One qubit and two modes with transverse and anisotropic coupling

With Pauli matrices X, Y, Z and untruncated oscillators a and b, in units of a's quantum,
H = 0.25Z + a†a + b†b + 0.6X(a + a†) + [(0.8X + 0.4iY)b† + h.c.].
Bound the ground energy E from below, by sums of squares and by constraints on the ground state's moments.

Bounds are rounded outwards (lower ones down, upper ones up). Gaps and percentages come from the printed numbers, unless stated otherwise.

H is real and commutes with Z(−1)^(a†a + b†b). A Ritz state with up to 12 quanta gives E ≤ −1.2037409, which is S ≈ 0.954 below the uncoupled level at −0.250. Dropping the squares A†A with A = 0.6X + a and A†A with A = 0.8X + 0.4iY + b leaves −1.16 + 0.89Z, so E ≥ −2.0500, a gap of 0.89 S.

Any other squares A†A may be dropped too, if what remains acts on the qubit alone. Letting A combine a, a†, b, b† and qubit operators of the same symmetry gives −1.4540, closing 70% of that gap. Further terms in A, the best pair first:
Zb and Zb†: −1.2642, 93% closed (in their place, the pair with Za would reach about −1.3530).
Za and Za†: −1.2448, 95% closed.

Pruned and rounded, such a certificate is H = R + Σ Qᵢⱼvᵢ†vⱼ, with Q positive semidefinite and given by its lower triangle:
v = (X, iY, a, a†, b, b†, Za, Zb, Zb†),
Q = [0.633; −0.185, 0.471; 0.244, −0.029, 0.432; 0.094, −0.056, 0, 0.041; 0.334, 0.024, 0, 0, 0.422; 0.128, −0.092, 0.002, 0.043, 0.029, 0.051; −0.027, 0.262, 0, 0, 0.032, −0.022, 0.527; 0.125, 0.238, 0.021, 0.043, 0.06, 0.024, −0.043, 0.451; −0.159, 0.1, −0.021, −0.053, −0.024, −0.06, −0.002, −0.029, 0.076].
Expanding reproduces H's terms with oscillators, for example:
Xa: 0.244 + 0.094 + 0.262 = 0.6
Xb: 0.334 + 0.128 + 0.238 + 0.1 = 0.8
iYb: −0.125 − 0.159 − 0.024 − 0.092 = −0.4
a†a: 0.432 + 0.041 + 0.527 = 1
b†b: 0.422 + 0.051 + 0.451 + 0.076 = 1
iYa: 0.027 + 0.029 − 0.056 = 0
ab: 0.002 − 0.002 = 0
b†a: 0.043 − 0.043 = 0
b²: 0.029 − 0.029 = 0
Zab: −0.021 + 0.043 − 0.022 = 0
What remains is R = −1.272, so E ≥ −1.272. This short version closes 92% of the first gap.

Allowing every A that is linear in the oscillators is the same as minimizing ⟨H⟩ over moments of degree 2 with all ⟨A†A⟩ ≥ 0, and gives −1.2448. An eigenstate also has ⟨[H, O]⟩ = 0, which that optimum violates. Of the most violated cases, these four gain most, with shares from unrounded bounds:
[H, Xb] = −0.8 + 0.4Z − Xb + 0.5iYb − 0.8(Zb² − Zb†b) has the mean 0.15. Imposed alone, it closes 20% of what is left.
[H, Xa] = −0.6 − Xa + 0.5iYa − 0.8(Zab − Zb†a) has the mean 0.10. Imposed alone, it closes 14% of what is left.
[H, iYb] = 0.4 − 0.8Z + 0.5Xb − iYb − 1.2(Zab + Za†b) − 1.6(Zb² + Zb†b) has the mean 0.14. Imposed alone, it closes 3.1% of what is left.
[H, iYa] = −0.6Z + 0.5Xa − iYa − 1.2(Za² + Za†a) − 1.6(Zab + Zb†a) has the mean 0.11. Imposed alone, it closes 2.7% of what is left.
A ground state has ⟨O†[H, O]⟩ ≥ 0 as well, since O cannot lower its energy. The cases that limit the fourth moments are
O = a²: ⟨1.2Xa†²a + 2a†²a²⟩ ≤ 0.
O = ab: ⟨0.8Xa†b†a + 0.4iYa†b†a + 0.6Xa†b†b + 2a†b†ab⟩ ≤ 0.
O = b²: ⟨1.6Xb†²b + 0.8iYb†²b + 2b†²b²⟩ ≤ 0.

In the table O runs over the products whose commutator fits the degree, and ⟨Oᵢ†[H, Oⱼ]⟩ is a positive matrix.
constraints | moments | lower bound | gap/S | time
degree 2: squares | 17 | −1.2448 | 0.043 | 10 ms
and [H, O] | 17 | −1.2247 | 0.022 | 10 ms
and O†[H, O] | 17 | −1.2247 | 0.022 | 20 ms
degree 4: squares alone | 75 | −1.2448 | 0.043 | 50 ms
and O†[H, O] for O = a², ab, b² | 75 | −1.2067 | 0.0031 | 40 ms
and [H, O] | 75 | −1.2048 | 0.0011 | 40 ms
and O†[H, O] | 75 | −1.2037420 | 1.2e-6 | 0.1 s
Squares of degree 4 alone gain nothing, as their quartic terms cannot cancel. The solver's residuals are bounded with the ground state's ‖aᵏψ‖ ≤ 0.6ᵏ and ‖bᵏψ‖ ≤ 1.2ᵏ, which follow from taking those powers for O. Maximizing ⟨H⟩ under the last row's constraints gives E ≤ −1.2009 with no trial state.

With ⟨H⟩ held below the Ritz bound, the sixth row encloses these moments of the equal mixture of ground states:
moment | first row's optimum (uncertified) | proved
⟨Z⟩ | −0.344 | [−0.357, −0.351]
⟨Xa⟩ | −0.485 | [−0.436, −0.432]
⟨Xb⟩ | −0.712 | [−0.642, −0.639]
⟨iYb⟩ | 0.243 | [0.237, 0.241]
⟨a²⟩ | 0.291 | [0.259, 0.262]
⟨a†a⟩ | 0.243 | [0.199, 0.203]
⟨b†b⟩ | 0.513 | [0.419, 0.423]